A band-filling lower bound for the Hubbard model on the tetragonal lattice of chains at n = 1/5

Spin-½ electrons move on an infinite three-dimensional lattice. The bond vectors, in the lattice basis, are of two types:
  α (chains): (1,0,0), with t = 1
  β (between chains): (0,1,0), (0,0,1), with t = 0.3
Each site has six bonds.

  H = −Σ_bonds t T_ij + Σ_sites U d_i,

with T_ij = Σ_σ (c†_iσ c_jσ + h.c.), n_i = n_i↑ + n_i↓ and d_i = n_i↑ n_i↓. Here U = 2. There are n = 1/5 electrons per site, and e is the ground-state energy per site. How well does Pauli's principle for the Hubbard operators bound e?

Bounds are rounded outwards (lower ones down, upper ones up). Gaps come from the printed numbers.

All sites are equivalent, so a ground state averaged over lattice symmetries and spin rotations has ⟨n_iσ⟩ = 1/10. Split c_σ into ξ_σ = c_σ(1 − n_−σ) and η_σ = c_σ n_−σ. Their mean anticommutators are 9/10 and 1/10, with no cross term. On a site Σ_σ η†η = 2d and ξ†η = 0, so for any μ and λ, H − μN is a quadratic form in (ξ, η). Each level ε of the hopping matrix gives it the block [[ε − μ, ε − λ], [ε − λ, ε − μ + 1]]. Since 0 ≤ A†A ≤ {A, A†} for any sum A of these operators, the matching block of occupations lies between 0 and diag(9/10, 1/10). Its least energy f is the sum of the negative eigenvalues of that diagonal matrix times the form's block. They solve E² − τE + D = 0, with τ the product's trace and D its determinant. With both spins,
  e ≥ 0.2μ + 2 avg f(ε),
where avg is the mean over the levels.

The band is ε = −2 cos k₁ − 0.6 cos k₂ − 0.6 cos k₃. Let w sum the products of t over the walks of j steps from the origin to each site. By j:
    1: 1 on (−1,0,0), (1,0,0); 0.3 on (0,−1,0), (0,0,−1), (0,0,1), (0,1,0). Σw² = 2.36.
    2: 2.36 on (0,0,0); 1 on (−2,0,0), (2,0,0); 0.6 on (−1,−1,0), (−1,0,−1), (−1,0,1), (−1,1,0), (1,−1,0), (1,0,−1), (1,0,1), (1,1,0); 0.18 on (0,−1,−1), (0,−1,1), (0,1,−1), (0,1,1); 0.09 on (0,−2,0), (0,0,−2), (0,0,2), (0,2,0). Σw² = 10.6116.
    3: 4.08 on (−1,0,0), (1,0,0); 2.043 on 4 sites; 1 on (−3,0,0), (3,0,0); 0.9 on 8 sites; 0.54 on 8 sites; 0.27 on 8 sites; 0.081 on 8 sites; 0.027 on 4 sites. Σw² = 61.4396.
    4: 10.6116 on (0,0,0); 6.16 on (−2,0,0), (2,0,0); 4.572 on 8 sites; 2.3544 on 4 sites; 1.2096 on 4 sites; 1.2 on 8 sites; 1.08 on 8 sites; 1 on (−4,0,0), (4,0,0); 0.54 on 8 sites; 0.324 on 16 sites; 0.108 on 8 sites; 0.0486 on 4 sites; 0.0324 on 8 sites; 0.0081 on 4 sites. Σw² ≈ 410.72.
    5: 22.258 on (−1,0,0), (1,0,0); 14.103 on 4 sites; 8.6 on (−3,0,0), (3,0,0); 8.43 on 8 sites; 6.372 on 8 sites; 3.348 on 8 sites; 1.8 on 8 sites; 1.7415 on 8 sites; 1.5 on 8 sites; 1 on (−5,0,0), (5,0,0); 0.9 on 8 sites; 0.81 on 16 sites; 0.60075 on 4 sites; 0.27 on 8 sites; 0.243 on 8 sites; 0.162 on 16 sites; 0.0405 on 8 sites; 0.0243 on 8 sites; 0.01215 on 8 sites; 0.00243 on 4 sites. Σw² ≈ 3007.4.
The moment M_j = avg ε^j is (−1)^j w at the start, and M_2j = Σw². So M_2 = 2.36, M_4 = 10.6116, M_6 = 61.4396 and M_8 ≈ 410.72, and odd ones vanish. Numbers marked ≈ are rounded from exact fractions, which the later steps use.

A site's |t| add up to 3.2, so x = ε/3.2 lies in [−1, 1], and any polynomial p(x) ≤ f there gives a bound. It suffices that p ≤ 0, p ≤ τ and p² − τp + D ≥ 0, which exact root isolation confirms. The mean of x^j is M_j/3.2^j, shown rounded where it is long.
  μ = −3.2, λ = −3.2: τ = ε + 3.3, D = 0.09ε + 0.288, p = −0.001, and −0.64 + 2(−0.001) gives e ≥ −0.6420.
  μ = −2, λ = −2.4: τ = ε + 2.1, D = 0.018ε + 0.0216, p = −0.832x⁴ + 0.593x³ + 0.117x² − 0.08x − 0.016, and −0.4 + 2(−0.016 + 0.117 × 59/256 − 0.832 × 0.10120) gives e ≥ −0.5465.
  μ = −2.1, λ = −2.5: τ = ε + 2.2, D = 0.018ε + 0.0234, p = −0.672x⁶ + 0.968x⁵ − 0.165x⁴ − 0.236x³ + 0.063x² + 0.014x − 0.005, and −0.42 + 2(−0.005 + 0.063 × 59/256 − 0.165 × 0.10120 − 0.672 × 0.057220) gives e ≥ −0.5113.
For the last, with each entry rounded from its exact value:
ε | τ | D | roots | f | p
−3.2 | −1.000 | −0.034 | −1.033, 0.033 | −1.033 | −1.525
−2.4 | −0.200 | −0.020 | −0.273, 0.073 | −0.273 | −0.282
−1.6 | 0.600 | −0.005 | −0.009, 0.609 | −0.009 | −0.018
−0.8 | 1.400 | 0.009 | 0.006, 1.394 | 0 | −0.003
0 | 2.200 | 0.023 | 0.011, 2.189 | 0 | −0.005
0.8 | 3.000 | 0.038 | 0.013, 2.987 | 0 | −0.001
1.6 | 3.800 | 0.052 | 0.014, 3.786 | 0 | −0.002
2.4 | 4.600 | 0.067 | 0.015, 4.585 | 0 | −0.001
3.2 | 5.400 | 0.081 | 0.015, 5.385 | 0 | −0.033

Upper bounds come from trial states. Uncorrelated sites, filled at random so as to minimize just the on-site terms, have energy 0. A Hartree–Fock state with no appreciable local spins and about equal densities on all sites gives e ≤ −0.4672. Separate rods holding 2/3 of the bonds, in matrix-product states of bond dimension 50, give e ≤ −0.4290. A gap is the distance from a lower bound to −0.4672, relative to the energy 0.4672 gained over the uncorrelated sites.

Higher degrees use longer walks:
highest degree allowed | μ | λ | lower bound | gap | seconds
2 | −3.2 | −3.2 | −0.6420 | 37% | 0.1
4 | −2 | −2.4 | −0.5465 | 17% | 0.1
6 | −2.1 | −2.5 | −0.5113 | 9.4% | 0.1
8 | −2.1 | −2.5 | −0.5060 | 8.3% | 0.2
12 | −2.01 | −2.37 | −0.4931 | 5.5% | 0.2
16 | −2.02 | −2.35 | −0.4893 | 4.7% | 0.4
24 | −2.01 | −2.3 | −0.4863 | 4.1% | 0.6

Bounding the two parts of H separately gives −0.4925 for the free band (at degree 24) and 0 for the on-site term, a gap of 5.4%. With λ = μ, so that no multiple of ξ†η = 0 is added to H − μ Σ c†c, degree 24 gives −0.4910 in place of −0.4863.

Anderson's bound instead spreads one cell of H − μN over equivalent terms of an operator h on the sites 000 001 100 101 200 201, numbered from 1, and takes its lowest level over all particle numbers. Sites are named by position, so 100 is the site at (1,0,0). The best weights, at μ = −2.94, round to
  h = −(T_13 + T_24 + T_35 + T_46)/4 − 0.3(T_12 + T_56)/2 − 0.3 T_34 + 1.02(d_1 + d_2 + d_5 + d_6)/4 + 0.98(d_3 + d_4)/2 + 1.44(n_1 + n_2 + n_5 + n_6)/4 + 1.5(n_3 + n_4)/2.
With 0, 1, 2, … electrons the lowest levels are about 0.000, −0.043, −0.043, 0.20, 0.50, 0.94, 1.42, 2.10, 2.83, 3.71, 4.67, 6.20, 7.88. The proved minimum gives e ≥ −0.0434 − 2.94 × 0.2 = −0.6314.
Below, U varies, and new upper bounds are from mean-field states.
U | separate parts | degree 24 | cluster | upper bound
0.5 | −0.4925 | −0.4891 | −0.6374 | −0.4826
1 | −0.4925 | −0.4873 | −0.6352 | −0.4772
2 | −0.4925 | −0.4863 | −0.6314 | −0.4672
4 | −0.4925 | −0.4859 | −0.6260 | −0.4473
8 | −0.4925 | −0.4854 | −0.6199 | −0.4211
The cluster never beats the degree-24 bound here.

Result: −0.4863 ≤ e ≤ −0.4672, a gap of 4.1%. The lower bound comes from band filling at degree 24, by a separate certificate that is not shown.